Magnetization curves of an Ising model on the hcp lattice, with J₁, J₁′, J₄ and J₄′

The infinite hcp lattice consists of the integer points (x, y, z) with x − y ≡ 0 mod 3 for even z and x − y ≡ 1 mod 3 for odd z, with metric R² = x² + xy + y² + 2z². Each site has a spin σ = ±1, and H = Σ J σᵢσⱼ, counting each pair once, with couplings labelled by symmetry class.

class | R² | example | pairs per site
1 | 3 | (0,0,0) to (1,1,0), Δz = 0 | 3
1′ | 3 | (0,0,0) to (1,0,1), Δz = ±1 | 3
4 | 9 | (0,0,0) to (2,1,1), Δz = ±1 | 6
4′ | 9 | (0,0,0) to (3,0,0), Δz = 0 | 3

Bound the least energy per site E₀ at each magnetization M from 0 to 1/3, for (J₁, J₁′, J₄, J₄′) = (3, −2, 2, 1).

With spatial averages M = ⟨σ⟩ and C = ⟨σᵢσⱼ⟩, the energy per site is E = 3J₁C₁ + 3J₁′C₁′ + 6J₄C₄ + 3J₄′C₄′. An inequality that holds in every state of a small cluster can be averaged over all the cluster's symmetry images. That makes it a linear constraint on these moments in any configuration, periodic or not. Below, a, b, c, … are the values on a cluster's sites, in order, and brackets give the classes of their pairs. Coexisting domains of two structures attain the chord between their points (M, E). Kanamori's method proves a chord to be E₀ by writing E minus the chord as a sum of nonnegative terms.

For (3, −2, 2, 1), E = 9C₁ − 6C₁′ + 12C₄ + 3C₄′. A search of periodic cells suggests these structures, with moments (M, C₁, C₁′, C₄, C₄′):
I: σ = +1 only where 2x − 4y + 7z ≡ 0, 1, 2, 3, 6, 11 mod 14 (14-site cell); (−1/7, −1/7, 3/7, −3/7, −1/7); E = −66/7
II: σ = −1 only where 2x − 4y + 7z ≡ 0, 1, 2, 3, 6, 11 mod 14 (14-site cell); (1/7, −1/7, 3/7, −3/7, −1/7); E = −66/7
III: σ = −1 only at (2,−1,0), (0,0,0), (4,1,0), (0,−1,1), (1,0,1), (5,1,1), with periods (0,0,2), (3,3,0), (−3,6,0) (18-site cell); (1/3, 1/9, 5/9, −1/3, −1/3); E = −22/3

On the triangle a (0,0,0), b (−1,2,0), c (2,1,1) [ab in class 1; ac, bc in 4], ⟨(a+b+c)²⟩ = 3 + 2C₁ + 4C₄ ≥ 1, as the sum is odd, so L₁ = 1 + C₁ + 2C₄ ≥ 0.
On the 5-site cluster a (2,−1,0), b (0,0,0), c (3,0,0), d (1,0,1), e (0,2,1) [ab, ac, de in 1; ad, bd in 1′; be, cd in a further class 2, with R² = 6; ae, ce in 4; bc in 4′], ⟨(a+b+c−d+e)²⟩ = 5 + 2C₁ − 4C₁′ + 4C₄ + 2C₄′ ≥ 1, so L₂ = 2 + C₁ − 2C₁′ + 2C₄ + C₄′ ≥ 0.
On a (2,−1,0), b (0,0,0), c (3,0,0), d (1,1,0), e (−1,2,0), f (2,2,0), g (0,3,0), k (1,0,1), l (2,1,1), m (0,2,1), add these lines, whose means follow the arrows:
  3(ab + ac + be + cf + eg + fg) + 2(ad + bd + cd + de + df + dg) − (kl + km + lm) → 27C₁
  −2(ak + bk + cl + em + fl + gm) → −12C₁′
  2(am + bl + cm + el + fk + gk) → 12C₄
  ae + af + bc + bg + cg + ef → 6C₄′
Over 2¹⁰ states the least sum is −15, so L₃ = 5 + 9C₁ − 4C₁′ + 4C₄ + 2C₄′ ≥ 0.
Chord I–II is exact, as E + 66/7 = 3L₁ + (15/7)L₂ + (3/7)L₃ ≥ 0.
On a (0,0,0), b (2,2,0), c (0,3,0), d (1,0,1), e (−1,1,1), f (2,1,1), g (−2,3,1), add:
  −(b + c + d + e) → −4M
  bc + de − df → C₁
  −(ad + bf) → −2C₁′
  2bd + af + ag + cd + ce → 6C₄
  −dg → −C₄′
  fg − ab → 0, in a further class 6, with R² = 12
  be − bg → 0, in a further class 7, with R² = 15
Over 2⁷ states the least sum is −4, so L₄ = 4 − 4M + C₁ − 2C₁′ + 6C₄ − C₄′ ≥ 0.
On a (0,0,0), b (1,1,0), c (2,2,0), d (0,3,0), e (1,0,1), f (−1,1,1), g (2,1,1), k (−2,3,1), add:
  −(a + d + e + f + g + k) → −6M
  2ef + ab + cd + eg − (bc + bd) → 3C₁
  −be → −C₁′
  2(ak + de + df) + ag + bk + ce → 9C₄
  fg → C₄′
  dg − bf → 0, in class 2
  gk − ac → 0, in class 6
  cf − ck → 0, in class 7
Over 2⁸ states the least sum is −6, so L₅ = 6 − 6M + 3C₁ − C₁′ + 9C₄ + C₄′ ≥ 0.
On a (2,−1,0), b (0,0,0), c (3,0,0), d (−1,2,0), e (2,2,0), f (0,3,0), g (1,0,1), k (2,1,1), l (0,2,1), add:
  −2(g + k + l) − 5(a + b + c + d + e + f) → −36M
  6(ac + bd + ef) + 4(ab + ce + df) − 2(gk + gl + kl) → 24C₁
  −2(ag + bg + ck + dl + ek + fl) → −12C₁′
  5(al + bk + cl + dk + eg + fg) → 30C₄
  2(ad + ae + bc + bf + cf + de) → 12C₄′
Over 2⁹ states the least sum is −30, so L₆ = 5 − 6M + 4C₁ − 2C₁′ + 5C₄ + 2C₄′ ≥ 0.
On the sites of L₃, add:
  d − (k + l + m) − 2(a + b + c + e + f + g) → −14M
  3(ac + be + fg) + 2(ab + cf + eg) → 15C₁
  −(ak + bk + cl + dk + dl + dm + em + fl + gm) → −9C₁′
  2(am + bl + cm + el + fk + gk) → 12C₄
  ae + af + bc + bg + cg + ef → 6C₄′
Over 2¹⁰ states the least sum is −14, so L₇ = 14 − 14M + 15C₁ − 9C₁′ + 12C₄ + 6C₄′ ≥ 0.
Chord II–III is not proved: E − (11M − 823/74) = (81/592)L₂ + (291/592)L₄ + (81/296)L₅ + (45/296)L₆ + (137/296)L₇ ≥ 0 falls 9/74 short, at moments (17/74, 0, 15/37, −16/37, −12/37) for which no structure was found.

A linear program at fixed M also bounds E₀, starting from the range that the one-site moment leaves each term alone (Fréchet's inequalities). The table gives its bound at the M of II and III as larger clusters are admitted, and the worst gap there, relative to the 480/49 by which II beats a random arrangement with the same M, which has E = 18/49.

M | 1/7 | 1/3 | gap
each term alone (Fréchet) | −162/7 | −14 | 140%
plus L on ≤ 3 sites | −114/7 | −14 | 70%
plus L on ≤ 5 sites | −78/7 | −10 | 27%
plus L on ≤ 7 sites | −78/7 | −10 | 27%
plus L on ≤ 8 sites | −78/7 | −86/9 | 23%
plus L on ≤ 9 sites | −78/7 | −42/5 | 18%
plus L on ≤ 10 sites | −66/7 | −22/3 | 0

The searches whose results were kept took 1 s.